The lowest band of a two-dimensional electron in a reversing magnetic field

H = −∂²/∂x² + (−i∂/∂y − A(x))² + V(x) acts in the continuum plane. The field B = A′ is −2 for x < 0, 0 for 0 < x < 2, 0 for 2 < x < 4 and 1 for x > 4, and A(0) = 0. V is −0.5 for 0 < x < 2, and otherwise 0. Enclose E, the bottom of the spectrum.

Bounds are rounded outwards (lower ones down, upper ones up), and the least values of G and the parabolas' minima are rounded down. Gaps come from the printed numbers.

Here A = −2x, 0, 0 and x − 4 in turn. For ψ = e^(iky)f(x), the potential for f is (A − k)² + V, with lowest level E(k). The commutator of the two velocities gives H ≥ −B + V ≥ −1. Keeping some kinetic energy, H ≥ −0.99∂²/∂x² − 0.1B + V, a potential with steps 0.2, −0.5, 0 and −0.1 whose spectrum starts above −0.131.

From above, take f = 5 + 4x − x² on −1 < x < 5, and 0 elsewhere.
x | ∫f² | ∫f′² | ∫Af² | ∫A²f²
−1 to 0 | 46/5 | 76/3 | 73/15 | 424/105
0 to 2 | 602/5 | 32/3 | 0 | 0
2 to 4 | 602/5 | 32/3 | 0 | 0
4 to 5 | 46/5 | 76/3 | 73/30 | 106/105
The best k is ⟨A⟩ ≈ 0.0282, with energy 0.2778 + 0.0195 − 0.0008 − 0.2323 (the last from V), so E ≤ 0.065.

At k = 0, for any continuous F, expanding ∫(f′ + Ff)² ≥ 0 bounds E(k) by the least of G = F′ − F² + A² + V.
x | F | G | least
below 0 | −0.9 + 1.2x | 0.39 + 2.16x + 2.56x² | −0.066
0 to 0.25 | −0.9 + 1.2x | −0.11 + 2.16x − 1.44x² | −0.110
0.25 to 0.5 | −0.79 + 0.76x | −0.3641 + 1.2008x − 0.5776x² | −0.100
0.5 to 0.75 | −0.69 + 0.56x | −0.4161 + 0.7728x − 0.3136x² | −0.109
0.75 to 1 | −0.63 + 0.48x | −0.4169 + 0.6048x − 0.2304x² | −0.093
1 to 1.25 | −0.59 + 0.44x | −0.4081 + 0.5192x − 0.1936x² | −0.083
1.25 to 1.5 | −0.54 + 0.4x | −0.3916 + 0.432x − 0.16x² | −0.104
1.5 to 1.75 | −0.6 + 0.44x | −0.42 + 0.528x − 0.1936x² | −0.089
1.75 to 2 | −0.67 + 0.48x | −0.4689 + 0.6432x − 0.2304x² | −0.105
2 to 2.25 | 0.29 | −0.0841 | −0.085
2.25 to 2.5 | 0.29 | −0.0841 | −0.085
2.5 to 2.75 | 0.29 | −0.0841 | −0.085
2.75 to 3 | 0.29 | −0.0841 | −0.085
3 to 3.25 | 0.29 | −0.0841 | −0.085
3.25 to 3.5 | 0.29 | −0.0841 | −0.085
3.5 to 3.75 | 0.29 | −0.0841 | −0.085
3.75 to 4 | 0.29 | −0.0841 | −0.085
above 4 | −2.91 + 0.8x | 8.3319 − 3.344x + 0.36x² | 0.566
So E(0) ≥ −0.110, against an uncertified estimate of −0.024.

Outside −4 ≤ k ≤ 4, |A − k| ≥ 4 for 0 ≤ x ≤ 4. Any zero of A − k then has 2.5 magnetic lengths of uniform field on each side. Cut out with Neumann ends, that oscillator starts above 0.98|B|, and the potential is higher everywhere else, so E(k) ≥ 0.98. In between, E(k) − k² is a minimum of functions linear in k, so it's concave and lies above its chords. Fine step potentials bound E(k) at each node:
k | E(k) ≥ | parabola below E back to the last node (rounded) | its minimum
−4 | 16.091 | – | –
0 | −0.025 | k² − 0.0290k − 0.0250 | −0.025 at 0
0.2 | −0.003 | k² − 0.0900k − 0.0250 | −0.028 at 0.05
1 | 0.751 | k² − 0.2575k + 0.0085 | −0.003 at 0.2
2.5 | 0.999 | k² − 3.3347k + 3.0857 | 0.305 at 1.67
4 | 0.999 | k² − 6.5000k + 10.9990 | 0.436 at 3.25
The weakest stretch, 0 to 0.2, gives E ≥ −0.028.

Finite elements at k = 0.042 give E ≤ −0.026113. Adding nodes where the bound is weakest, with each E(k) bounded to five places:
nodes | weakest k | lower | gap/max abs(B) | seconds
2 | 0.94 | −8.4 | 4.2 | 0.9
4 | 0.03 | −0.19 | 0.082 | 2
7 | 0.04 | −0.026144 | 1.6e-5 | 3
With 7 nodes, the parabolas stay above the unrounded upper bound outside [0, 0.05], so any minimizing k lies there.

At k = 0.042, ⟨x⟩ ≈ 1.65, ⟨(A − k)²⟩ ≈ 0.0390 and E″ ≈ 1.9, and the regions hold 0.04874, 0.60440, 0.31875 and 0.02811 of the state (uncertified). The band dips at least 1.026 below the bulk Landau level 1.